Counting the bound states of the well r e^(−r)

In the continuum in three dimensions, H = −∇² + V(r) (ħ = 1, mass ½), with V(r) = −25r e^(−r). For E = 0, −2 and −5, limit the number N(ℓ) of levels below E with angular momentum ℓ, and the total Σ(2ℓ + 1)N(ℓ).

Limits and their constants are rounded outwards to the digits shown (lower ones down, upper ones up), before being turned into whole counts. The tables' limits and the percentages come from the printed numbers.

In t = ln r, N(ℓ) counts the levels of −d²/dt² − q below −λ², where λ = ℓ + ½ and q = r²(E − V). At E = 0, q = 25r³e^(−r), which peaks at r ≈ 3.0. As q ≤ 33.61 ≤ 6.5², only ℓ ≤ 5 can count (Hardy). Each nodal interval needs its own share of ∫q₊^p dt, where q₊ = max(q, 0) (Bargmann for p = 1, otherwise Glaser–Martin–Grosse–Thirring):
∫q₊ dt = 50, times 1/2, gives N ≤ 25.00/λ
∫q₊² dt = 9375/8 ≈ 1171.9, times 3/16, gives N ≤ 219.8/λ³
∫q₊⁴ dt = 60908203125/65536 ≈ 929390, times 945/8192, gives N ≤ 107300/λ⁷
Solvable wells in t, with y ∝ r^b, give both limits. Pöschl and Teller's c + Ay/(1 + y)² has ⌈(√(A + b²/4) − 2√(λ² − c))/b − ½⌉ levels. A negative count means none. Interval arithmetic proves:
(a) Aimed at ℓ = 4, y = (r/2.9)² allows q ≥ −17.96 + 204y/(1 + y)², so N ≥ ⌈6.658 − √(λ² + 17.96)⌉.
(b) Aimed at ℓ = 0, y = (r/2.5)^(5/2) allows q ≥ −2.52 + 124y/(1 + y)², so N ≥ ⌈3.982 − 4√(λ² + 2.52)/5⌉.
(c) Aimed at ℓ = 4, y = (r/2.9)³ allows q ≤ 6.94 + 112y/(1 + y)², so N ≤ ⌈3.063 − 2√(λ² − 6.94)/3⌉ for λ² > 6.94.
(d) Aimed at ℓ = 0, y = (r/2.8)^(5/2) allows q ≤ 0.04 + 144y/(1 + y)², so N ≤ ⌈4.326 − 4√(λ² − 0.04)/5⌉.
The table has the three integral limits that depend on λ, which are to be rounded down, and the lettered ones, which are to be rounded up. Then come the range that all the limits prove, and the true N from a validated node count.
ℓ | p=1 | p=2 | p=4 | (a) | (b) | (c) | (d) | proved | N
0 | 50.0 | 1760 | 13800000 | 2.39 | 2.65 | none | 3.96 | 3–4 | 4
1 | 16.7 | 65.2 | 6290 | 2.16 | 2.23 | none | 3.14 | 3–4 | 3
2 | 10.0 | 14.1 | 176 | 1.73 | 1.61 | none | 2.34 | 2–3 | 3
3 | 7.15 | 5.13 | 16.7 | 1.16 | 0.90 | 1.53 | 1.54 | 2 | 2
4 | 5.56 | 2.42 | 2.88 | 0.47 | 0.16 | 0.64 | 0.73 | 1 | 1
5 | 4.55 | 1.33 | 0.71 | −0.29 | −0.60 | −0.15 | −0.07 | 0 | 0
The total, 51, is bracketed by 3 + 9 + 10 + 14 + 9 = 45 and 4 + 12 + 15 + 14 + 9 = 54. For ℓ ≤ 5, Bargmann alone allows 286, and all the integrals 201. Numerically, as λ rises from ½, N drops at λ ≈ 1.057, 2.565, 3.927 and 5.204. These have Σλ ≈ 12.753 and Σλ³ ≈ 219.55, which are 51% and 99.9% of their Lieb–Thirring limits, 25.00 and 219.8.

At E = −2, q = 25r³e^(−r) − 2r², which peaks at r ≈ 2.3 and vanishes at 0.0873 and 3.88. As q ≤ 19.92 ≤ 4.5², only ℓ ≤ 3 can count. The integrals are about 22.137, 312.91 and 88177, so N ≤ 11.07/λ, 58.68/λ³ and 10180/λ⁷.
Morse's c + A(2y − y²) has ⌈(√A − √(λ² − c))/|b| − ½⌉ levels.
(a) Aimed at ℓ = 2, y = r/2.3 allows q ≥ −24.38 + 44(2y − y²), so N ≥ ⌈6.133 − √(λ² + 24.38)⌉.
(b) Aimed at ℓ = 0, y = (r/2.4)^(3/2) allows q ≥ −3.19 + 22(2y − y²), so N ≥ ⌈2.626 − 2√(λ² + 3.19)/3⌉.
(c) Aimed at ℓ = 2, y = (r/2.2)³ allows q ≤ 1.27 + 76y/(1 + y)², so N ≤ ⌈2.449 − 2√(λ² − 1.27)/3⌉ for λ² > 1.27.
(d) Aimed at ℓ = 0, y = (r/2)³ allows q ≤ 0.03 + 92y/(1 + y)², so N ≤ ⌈2.737 − 2√(λ² − 0.03)/3⌉.
ℓ | p=1 | p=2 | p=4 | (a) | (b) | (c) | (d) | proved | N
0 | 22.2 | 470 | 1310000 | 1.17 | 1.38 | none | 2.43 | 2–3 | 2
1 | 7.38 | 17.4 | 596 | 0.97 | 1.07 | 1.79 | 1.75 | 2 | 2
2 | 4.43 | 3.76 | 16.7 | 0.59 | 0.57 | 0.97 | 1.08 | 1 | 1
3 | 3.17 | 1.37 | 1.59 | 0.08 | 0.006 | 0.24 | 0.41 | 1 | 1
The total, 20, is bracketed by 2 + 6 + 5 + 7 = 20 and 3 + 6 + 5 + 7 = 21.

At E = −5, q = 25r³e^(−r) − 5r², which peaks at r ≈ 1.7 and vanishes at 0.259 and 2.54. As q ≤ 7.99 ≤ 3.5², only ℓ ≤ 2 can count. The integrals are about 7.2396, 41.257 and 1867.8, so N ≤ 3.620/λ, 7.736/λ³ and 215.5/λ⁷.
(a) Aimed at ℓ = 0, y = (r/1.8)² allows q ≥ −0.52 + 7.6(2y − y²), so N ≥ ⌈0.878 − √(λ² + 0.52)/2⌉.
(b) Aimed at ℓ = 2, y = (r/1.7)³ allows q ≤ 0.09 + 31.6y/(1 + y)², so N ≤ ⌈1.440 − 2√(λ² − 0.09)/3⌉.
(c) Aimed at ℓ = 0, y = (r/1.5)⁴ allows q ≤ 0.2 + 40y/(1 + y)², so N ≤ ⌈1.159 − √(λ² − 0.2)/2⌉.
ℓ | p=1 | p=2 | p=4 | (a) | (b) | (c) | proved | N
0 | 7.24 | 61.9 | 27600 | 0.43 | 1.18 | 1.05 | 1–2 | 1
1 | 2.42 | 2.30 | 12.7 | 0.04 | 0.47 | 0.45 | 1 | 1
2 | 1.45 | 0.50 | 0.36 | −0.43 | −0.21 | −0.07 | 0 | 0
The total, 4, is bracketed by 1 + 3 = 4 and 2 + 3 = 5.